The saturation field of the two-orbital Kanamori model on the tetragonal lattice of chains

Spin-½ electrons move on an infinite three-dimensional lattice. Each site i also has a second orbital, labelled i′. The bond vectors, in the lattice basis, are of two types:
  α (chains): (1,0,0), with t = 1, t′ = 0.5
  β (between chains): (0,1,0), (0,0,1), with t = 0.8, t′ = 0.4
Each site has six bonds.

  H = Σ_bonds [−t T_ij − t′ T_i′j′] + Σ_sites [(U/2) q_i² + (U₂/2) q_i′² + U′ q_i q_i′ − J_H(2 S_i·S_i′ + (1/2) q_i q_i′ − P_ii′)],

with T_ij = Σ_σ (c†_iσ c_jσ + h.c.), q_i = n_i − 1, S_i the spin at i and P_ij = c†_i↑ c†_i↓ c_j↓ c_j↑ + h.c. Here U = 8, U₂ = 8, U′ = 4 and J_H = 2. There are n = 2 electrons per site. A field adds −ω times the total Sᶻ. What is the least ω = ω_c at which the state with all spins up is a ground state?

Bounds are rounded outwards (lower ones down, upper ones up), and Lanczos's values of Δ up; a tiny safety margin can shift even round values. Percentages come from the printed bounds.

A lower bound on ω_c. The polarized state cannot hop, and is an eigenstate of H with energy −1 per site. If one flipped spin changes H by Δ, a dilute gas of them wins for ω < −Δ. Apply 3 S⁻_i + 2 S⁻_i′, summed over the cells R with phase exp(ik·R) at k = (π, π, π). Lanczos's recursion from this state has the diagonal elements 2/13, ≈10.415, ≈10.105, ≈9.4476, ≈9.9810 and squared couplings 12356/845, ≈24.233, ≈30.686, ≈28.021. Numbers marked ≈ are rounded from exact fractions, which the later steps use. Two vectors give Δ ≤ −1.1144, and further ones −1.3596, −1.4535 and −1.4936.
A larger basis has every configuration, up to translation, that H reaches in a few steps from a flip within one site. With 100 of them, the lowest Δ is about 0.000 at k = (0, 0, 0), −0.161 at (0, 0, π/2), −0.326 at (0, 0, π), −0.704 at (0, π, π), −0.513 at (π, 0, 0), −0.920 at (π, 0, π) and −1.378 at (π, π, π). At k = (π, π, π) the proved bounds are:
steps | configurations | ω_c is at least
1 | 28 | 1.1178
2 | 100 | 1.3779
3 | 252 | 1.4664
4 | 516 | 1.4976
The flip can also fall apart. A hole at k = (π, π, π) changes H by at most −0.2000, and a distant down electron at k = (0, 0, 0) by at most −0.2000, so ω_c ≥ 0.4, which is no better.

An upper bound. Spread the terms of one cell of H − ωSᶻ over equivalent places in a cluster operator h, or in several (I, II, …). The whole is then a positive sum of symmetric copies of these, so if all spins up is lowest in each, it is an exact ground state. The table has the least ω for which this was proved, with each type of term's total shared equally and with the shares optimized. In equal sharing, each of several clusters counts once for every symmetric copy that it has per cell. Sites are named by position, so 100 is the site at (1,0,0).
row | sites | bonds | equal weights | optimized | excess over 1.4976 | seconds
(a) | 000 100; 000 001 | 1α; 1β | 7.033 | 5.610 | 275% | 0.2
(b) | 000 001 100 | 1α 1β | 5.869 | 4.536 | 203% | 0.8
(c) | 000 001 100 101 | 2α 2β | 4.126 | 4.126 | 176% | 7
(d) | 010 100 110 210 | 2α 1β | 8.461 | 4.079 | 172% | 16

Row (a), with sites numbered from 1 as listed, has bonds α 12 in I and β 12 in II. At ω = 5.62, take
  h on I = −T_12 − 0.5 T_1′2′ + 0.667(P_11′ + P_22′)/2 − 1.453(S_1·S_1′ + S_2·S_2′)/2 + 1.546(q_1² + q_2²)/2 + 1.601(q_1′² + q_2′²)/2 + (q_1 q_1′ + q_2 q_2′)/2 − 2.189(Sᶻ_1 + Sᶻ_2)/2 − 2.078(Sᶻ_1′ + Sᶻ_2′)/2.
  h on II = −1.6 T_12 − 0.8 T_1′2′ + 1.333(P_11′ + P_22′)/2 − 2.547(S_1·S_1′ + S_2·S_2′)/2 + 2.454(q_1² + q_2²)/2 + 2.399(q_1′² + q_2′²)/2 + 2(q_1 q_1′ + q_2 q_2′)/2 − 3.431(Sᶻ_1 + Sᶻ_2)/2 − 3.542(Sᶻ_1′ + Sᶻ_2′)/2.
All spins up has −2.49675 and −4.12325. With Sᶻ lower by ½, 1, 3/2, … the lowest levels exceed that by about 0.50, 0.002, 0.86, 0.55, 1.89, 2.09, 3.67, 4.27 on I; 0.80, 0.003, 1.32, 0.92, 3.09, 3.54, 6.06, 6.97 on II. So ω_c ≤ 5.62. The table's 5.610 has a separate certificate, not shown, with less rounded coefficients.

Row (b) has bonds α 13, β 12. At ω = 4.54, take
  h = −T_13 − 0.5 T_1′3′ − 1.6 T_12 − 0.8 T_1′2′ + 1.33 P_11′ + 0.665 P_22′ + 0.005 P_33′ − 3.015 S_1·S_1′ − 0.988 S_2·S_2′ + 0.003 S_3·S_3′ + 2.94 q_1² + 1.094 q_2² − 0.034 q_3² + 3.551 q_1′² + 0.499 q_2′² − 0.05 q_3′² + 1.95 q_1 q_1′ + q_2 q_2′ + 0.05 q_3 q_3′ − 1.95 Sᶻ_1 − 1.473 Sᶻ_2 − 1.117 Sᶻ_3 − 3.129 Sᶻ_1′ − 1.216 Sᶻ_2′ − 0.195 Sᶻ_3′.
All spins up has −5.54. The levels exceed that by about 0.0004, 0.002, 0.002, 0.09, 0.75, 1.05, 1.64, 2.10, 4.85, 5.49, 8.03, 9.08. So ω_c ≤ 4.54. The table's 4.536 has a separate certificate.

Row (c) has bonds α 13 24, β 12 34. At ω = 4.13, take
  h = −(T_13 + T_24)/2 − 0.5(T_1′3′ + T_2′4′)/2 − 1.6(T_12 + T_34)/2 − 0.8(T_1′2′ + T_3′4′)/2 + 2(P_11′ + P_22′ + P_33′ + P_44′)/4 − 4(S_1·S_1′ + S_2·S_2′ + S_3·S_3′ + S_4·S_4′)/4 + 4(q_1² + q_2² + q_3² + q_4²)/4 + 4(q_1′² + q_2′² + q_3′² + q_4′²)/4 + 3(q_1 q_1′ + q_2 q_2′ + q_3 q_3′ + q_4 q_4′)/4 − 4.13(Sᶻ_1 + Sᶻ_2 + Sᶻ_3 + Sᶻ_4)/4 − 4.13(Sᶻ_1′ + Sᶻ_2′ + Sᶻ_3′ + Sᶻ_4′)/4.
All spins up has −5.13. The levels exceed that by about 0.47, 0.001, 0.96, 0.58, 1.64, 1.32, 2.53, 2.18, 3.56, 3.38, 4.74, 4.71, 6.12, 6.20, 7.69, 8.26. So ω_c ≤ 4.13. The table's 4.126 has a separate certificate.

Row (d) has bonds α 13 34, β 23. At ω = 4.08, take
  h = −(T_13 + T_34)/2 − 0.5(T_1′3′ + T_3′4′)/2 − 1.6 T_23 − 0.8 T_2′3′ + 0.024(P_11′ + P_44′)/2 + 0.988 P_22′ + 0.988 P_33′ − 0.695(S_1·S_1′ + S_4·S_4′)/2 − 0.905 S_2·S_2′ − 2.4 S_3·S_3′ + 0.239(q_1² + q_4²)/2 + 0.937 q_2² + 2.824 q_3² − 0.263(q_1′² + q_4′²)/2 + 0.45 q_2′² + 3.813 q_3′² + 0.478(q_1 q_1′ + q_4 q_4′)/2 + 1.261 q_2 q_2′ + 1.261 q_3 q_3′ − 0.609(Sᶻ_1 + Sᶻ_4)/2 − 1.553 Sᶻ_2 − 1.918 Sᶻ_3 − 0.648(Sᶻ_1′ + Sᶻ_4′)/2 − 1.085 Sᶻ_2′ − 2.347 Sᶻ_3′.
All spins up has −5.08. The levels exceed that by about 0.09, 0.0003, 0.03, 0.006, 0.11, 0.16, 0.33, 0.58, 0.80, 1.01, 1.93, 2.14, 4.55, 4.89, 7.50, 8.16. So ω_c ≤ 4.08. The table's 4.079 has a separate certificate.

Row (d) is best, and equal weights reach only 4.126. Result: 1.4976 ≤ ω_c ≤ 4.079. So no larger complex can lie more than 2.5814 per flip below the best of the trial states. The upper bound comes from the separate certificate for row (d).